Ising model on the maple-leaf lattice, with J₁, J₁′, J₁″, J₂′, J₂″ and J₃

The infinite maple-leaf lattice consists of the integer points (x, y) with x + 3y not divisible by 7, with metric R² = x² + xy + y². Each site has a spin σ = ±1, and H = Σ J σᵢσⱼ, counting each pair once, with couplings labelled by symmetry class.

class | R² | example | pairs per site
1 | 1 | (1,0) to (2,0) | 1
1′ | 1 | (1,0) to (0,1) | 1
1″ | 1 | (0,1) to (1,1) | 1/2
2′ | 3 | (2,0) to (0,1) | 1
2″ | 3 | (1,0) to (0,2) | 1/2
3 | 4 | (1,0) to (3,0) | 1

Bound the ground-state energy per site, E₀, for (J₁, J₁′, J₁″, J₂′, J₂″, J₃) = (5, −1, 3, 3, 2, 2), (8, −3, −5, 6, −3, 3), (4, 2, 2, −1, −1, 1), (6, 6, 2, 2, 1, 1) and (8, 2, −9, 4, 2, 1).

With spatial averages C = ⟨σᵢσⱼ⟩, the energy per site is E = J₁C₁ + J₁′C₁′ + (1/2)J₁″C₁″ + J₂′C₂′ + (1/2)J₂″C₂″ + J₃C₃. An inequality that holds in every state of a small cluster can be averaged over all the cluster's symmetry images. That makes it a linear constraint on these moments in any configuration, periodic or not. Below, a, b, c, … are the values on a cluster's sites, in order, and brackets give the classes of their pairs. Each step adds a constraint that the last optimum violates, and minimizes E again. The steps were picked from a wider search, with the final certificate known.

For (5, −1, 3, 3, 2, 2), E = 5C₁ − C₁′ + (3/2)C₁″ + 3C₂′ + C₂″ + 2C₃. Term by term, E ≥ −27/2 at the moments (C₁, C₁′, C₁″, C₂′, C₂″, C₃) = (−1, 1, −1, −1, −1, −1).
On the right triangle a (2,0), b (0,1), c (0,2) [bc in class 1; ab in 2′; ac in 3], ⟨(a+b+c)²⟩ = 3 + 2C₁ + 2C₂′ + 2C₃ ≥ 1, as the sum is odd, so L₁ = 1 + C₁ + C₂′ + C₃ ≥ 0. It was −2 at the last optimum; now linear programming gives E ≥ −19/2 at (−1, 1, −1, −1, −1, 1).
On the triangle a (2,0), b (0,1), c (1,1) [ac in 1; bc in 1″; ab in 2′], (a+b+c)² ≥ 1 gives L₂ = 1 + C₁ + C₁″ + C₂′ ≥ 0. It was −2; now E ≥ −15/2 at (−1, 1, −1, 1, −1, −1).
On (1,0), (2,0), (1,1) [all pairs in class 1], (a+b+c)² ≥ 1 gives L₃ = 1 + 3C₁ ≥ 0. It was −2; now E ≥ −37/6 at (−1/3, 1, −1, 1/3, −1, −1).
On (1,0), (2,0), (0,2) [ab in 1; ac in 2″; bc in 3], (a+b+c)² ≥ 1 gives L₄ = 1 + C₁ + C₂″ + C₃ ≥ 0. It was −4/3; now E ≥ −11/2 at (−1/3, 1, 1/3, −1, −1, 1/3).
On (1,0), (2,0), (0,1) [ab in 1; ac in 1′; bc in 2′], (b+c−a)² ≥ 1 gives L₅ = 1 − C₁ − C₁′ + C₂′ ≥ 0. It was −2/3; now E ≥ −31/6 at (−1/3, 1, −1/3, −1/3, −1/3, −1/3).
The certificate is E + 31/6 = L₁ + (3/2)L₂ + (2/3)L₃ + L₄ + (1/2)L₅ + (1/2)(1 − C₁′), in which no term is negative. From above, a search of periodic cells suggests σ = −1 only where 2x − y ≡ 1, 2, 3, 11, 12, 13 mod 14 (12-site cell). Per cell 8 of 12, 0 of 12, 4 of 6, 8 of 12, 4 of 6 and 8 of 12 pairs are antiparallel, which matches the optimum, so E₀ = −31/6.
Relative to the ordering energy (a uniformly random configuration’s energy minus this one’s), 31/6, the gap went 161%, 84%, 45%, 19%, 6.5%, 0, and dropping one constraint reopens it to 19% (L₁), 32% (L₂), 26% (L₃), 19% (L₄) or 6.5% (L₅). For general couplings the multipliers are (2J₃ − J₂″)/2 on L₁, J₁″/2 on L₂, (2J₁ − 2J₁″ + 2J₂′ + J₂″ − 4J₃)/6 on L₃, J₂″/2 on L₄, (2J₂′ + J₂″ − J₁″ − 2J₃)/2 on L₅ and (J₁″ + 2J₃ − 2J₁′ − 2J₂′ − J₂″)/2 on (1 − C₁′). Varying J₁″ alone, the proof holds for 2 ≤ J₁″ ≤ 4. Below 2 the structure is beaten by σ = −1 only where x − 4y ≡ 1, 2, 3, 4, 6, 8, 11, 12, 16 mod 21 (18-site cell), with moments (−1/3, 1/3, 1/3, −1, −1, 1/3).

For (8, −3, −5, 6, −3, 3), E = 8C₁ − 3C₁′ − (5/2)C₁″ + 6C₂′ − (3/2)C₂″ + 3C₃. With L₁ to L₅, E ≥ −38/3 at (−1/3, 1, 1, −1/3, 1, −1/3).
On (1,0), (0,1), (1,1) [ac in 1; ab in 1′; bc in 1″], (a−b+c)² ≥ 1 gives L₆ = 1 + C₁ − C₁′ − C₁″ ≥ 0. It was −4/3; now E ≥ −11 at (−1/3, 1/3, 1/3, −1, 1, 1/3).
On the sites of L₄, (a+b−c)² ≥ 1 gives L₇ = 1 + C₁ − C₂″ − C₃ ≥ 0. It was −2/3; now E ≥ −10 at (−1/3, 1/3, 1/3, −1, 1/3, 1/3).
The certificate is E + 10 = (9/2)L₁ + (1/2)L₅ + (5/2)L₆ + (3/2)L₇ + (1 + C₂′). Take σ = −1 only where 2x − y ≡ 1, 3, 4, 6, 9, 12 mod 14 (12-site cell). Per cell 8 of 12, 4 of 12, 2 of 6, 12 of 12, 2 of 6 and 4 of 12 pairs are antiparallel, which matches the optimum, so E₀ = −10.
Relative to the ordering energy, 10, the gap went 27%, 10%, 0, and dropping one constraint reopens it to 50% (L₁), 5.0% (L₅), 27% (L₆) or 10% (L₇). For general couplings the multipliers are (2J₃ − J₂″)/2 on L₁, (J₁ − J₁′ + J₁″ + J₂″ − J₃)/3 on L₂, (J₁″ + 2J₃ − 2J₁ − 4J₁′ − 2J₂″)/6 on L₅, (2J₁ − 2J₁′ − J₁″ + 2J₂″ − 2J₃)/6 on L₆, −J₂″/2 on L₇ and (2J₁′ − J₁″ + 2J₂′ + J₂″ − 2J₃)/2 on (1 + C₂′). Varying J₁″ alone, the proof holds for −5 ≤ J₁″ ≤ −3.

For (4, 2, 2, −1, −1, 1), E = 4C₁ + 2C₁′ + C₁″ − C₂′ − (1/2)C₂″ + C₃. With L₁ to L₇, E ≥ −41/6 at (−1/3, −1, −1, 1, 1, −1).
On (1,0), (2,0), (3,0) [ab in 1; bc in 1′; ac in 3], (a+b+c)² ≥ 1 gives L₈ = 1 + C₁ + C₁′ + C₃ ≥ 0. It was −4/3; now E ≥ −31/6 at (−1/3, −1, −1, 1, 1/3, 1/3).
On the sites of L₆, (a+b+c)² ≥ 1 gives L₉ = 1 + C₁ + C₁′ + C₁″ ≥ 0. It was −4/3; now E ≥ −25/6 at (−1/3, −1/3, −1/3, 1, 1, −1/3).
The certificate is E + 25/6 = (2/3)L₃ + L₈ + L₉ + (1 − C₂′) + (1/2)(1 − C₂″). Take σ = +1 only where x − y ≡ 0 mod 3 (18-site cell). Per cell 12 of 18, 12 of 18, 6 of 9, 0 of 18, 0 of 9 and 12 of 18 pairs are antiparallel, which matches the optimum, so E₀ = −25/6.
Relative to the ordering energy, 25/6, the gap went 64%, 24%, 0, and dropping one constraint reopens it to 32% (L₃), 32% (L₈) or 24% (L₉). The simpler choice of σ = −1 only where 2x − y ≡ 1, 4, 5, 9, 10, 13 mod 14 (12-site cell) has moments (−1/3, −1/3, −1/3, 1, −1/3, −1/3), so the certificate's nonzero term is 1 − C₂″ = 4/3, and it lies (1/2)·(4/3) = 2/3 above the lower bound.

For (6, 6, 2, 2, 1, 1), E = 6C₁ + 6C₁′ + C₁″ + 2C₂′ + (1/2)C₂″ + C₃. With L₁ to L₉, E ≥ −59/6 at (−1/3, −1, 1/3, −1, −1, 1/3).
On the sites of L₅, (a+b+c)² ≥ 1 gives L₁₀ = 1 + C₁ + C₁′ + C₂′ ≥ 0. It was −4/3; now E ≥ −43/6 at (−1/3, −1, 1/3, 1/3, −1, 1/3).
On (1,0), (0,1), (0,2) [bc in 1; ab in 1′; ac in 2″], (a+b+c)² ≥ 1 gives L₁₁ = 1 + C₁ + C₁′ + C₂″ ≥ 0. It was −4/3; now E ≥ −13/2 at (−1/3, −1, 1/3, 1/3, 1/3, 1/3).
The certificate is E + 13/2 = (1/2)L₃ + L₈ + L₉ + 2L₁₀ + (1/2)L₁₁ + (3/2)(1 + C₁′). Take σ = −1 only where 2x − y ≡ 1, 2, 5, 6, 10, 11 mod 14 (12-site cell). Per cell 8 of 12, 12 of 12, 2 of 6, 4 of 12, 2 of 6 and 4 of 12 pairs are antiparallel, which matches the optimum, so E₀ = −13/2.
Relative to the ordering energy, 13/2, the gap went 51%, 10%, 0, and dropping one constraint reopens it to 21% (L₈), 21% (L₉), 41% (L₁₀) or 10% (L₁₁). Dropping just L₃ costs nothing. As C₂′ = 1/3 − (1/3)L₃ + L₁₀ − (1 + C₁′), any configuration within ε of E₀ has 1/3 − (2/3)ε ≤ C₂′ ≤ 1/3 + (1/2)ε.

For (8, 2, −9, 4, 2, 1), E = 8C₁ + 2C₁′ − (9/2)C₁″ + 4C₂′ + C₂″ + C₃. With L₁ to L₁₁, E ≥ −59/6 at (−1/3, −1/3, 1, −1/3, −1/3, −1/3).
On a (1,0), b (2,0), c (3,0), d (0,1), e (1,1), f (2,1), g (3,1), k (−1,2), l (0,2), m (−1,3), o (0,3), add these lines, whose means follow the arrows:
  ab + ae + be + cg + dk + dl + kl → 7C₁
  ad + bc + lo → 3C₁′
  −(bf + lm) → −2C₁″
  bg → C₂′
  al + ce + ko → 3C₂″
  ac + ak + bl + do + eg → 5C₃
  go − fm → 0, in a further class 4, with R² = 7
Over 2¹¹ states the least sum is −7, so L₁₂ = 7 + 7C₁ + 3C₁′ − 2C₁″ + C₂′ + 3C₂″ + 5C₃ ≥ 0. It was −4/3; now E ≥ −135/14 at (−1/7, −1/7, 1, −5/7, −5/7, −1/7).
On the sites of L₂, (a+b−c)² ≥ 1 gives L₁₃ = 1 − C₁ − C₁″ + C₂′ ≥ 0. It was −4/7; now E ≥ −287/30 at (−1/3, −1/3, 1, −1/3, −1/3, −1/15).
The certificate is E + 287/30 = (8/3)L₆ + (11/3)L₁₀ + (2/5)L₁₁ + (1/5)L₁₂ + (2/15)L₁₃ + (13/10)(1 − C₁″). Take σ = −1 only at (0,−3), (1,−2), (2,−2), (3,−2), (1,−1), (−5,0), (−2,0), (−1,0), (5,0), (6,0), (−5,1), (−2,1), (0,1), (1,1), (3,1), (5,1), (7,1), (−4,2), (0,2), (2,2), (3,2), (−1,3), (−1,4), (1,4), (0,5), (1,5), with periods (9,−3), (3,6) (54-site cell). Per cell 36 of 54, 36 of 54, 0 of 27, 36 of 54, 18 of 27 and 28 of 54 pairs are antiparallel, and the moments are (−1/3, −1/3, 1, −1/3, −1/3, −1/27), so −287/30 ≤ E₀ ≤ −515/54. The gap, (1/5)·(4/27) = 4/135, comes from L₁₂ = 4/27. The search did not close it.
Relative to the ordering energy, 515/54, the gap went 3.1%, 1.1%, 0.31%, and dropping one constraint widens it to 3.1% (L₁₀), 3.1% (L₁₁), 3.1% (L₁₂) or 1.1% (L₁₃). Dropping just L₆ costs nothing. The simpler choice of σ = +1 only where 2x − y ≡ 1, 2, 5, 9, 12, 13, 15, 20 mod 21 (18-site cell) has moments (−1/3, −1/3, 1, −1/3, 1/9, −1/3), so the certificate's nonzero term is L₁₁ = 4/9, and it lies (2/5)·(4/9) = 8/45 above the lower bound.

The searches whose results were kept took 0.4 s.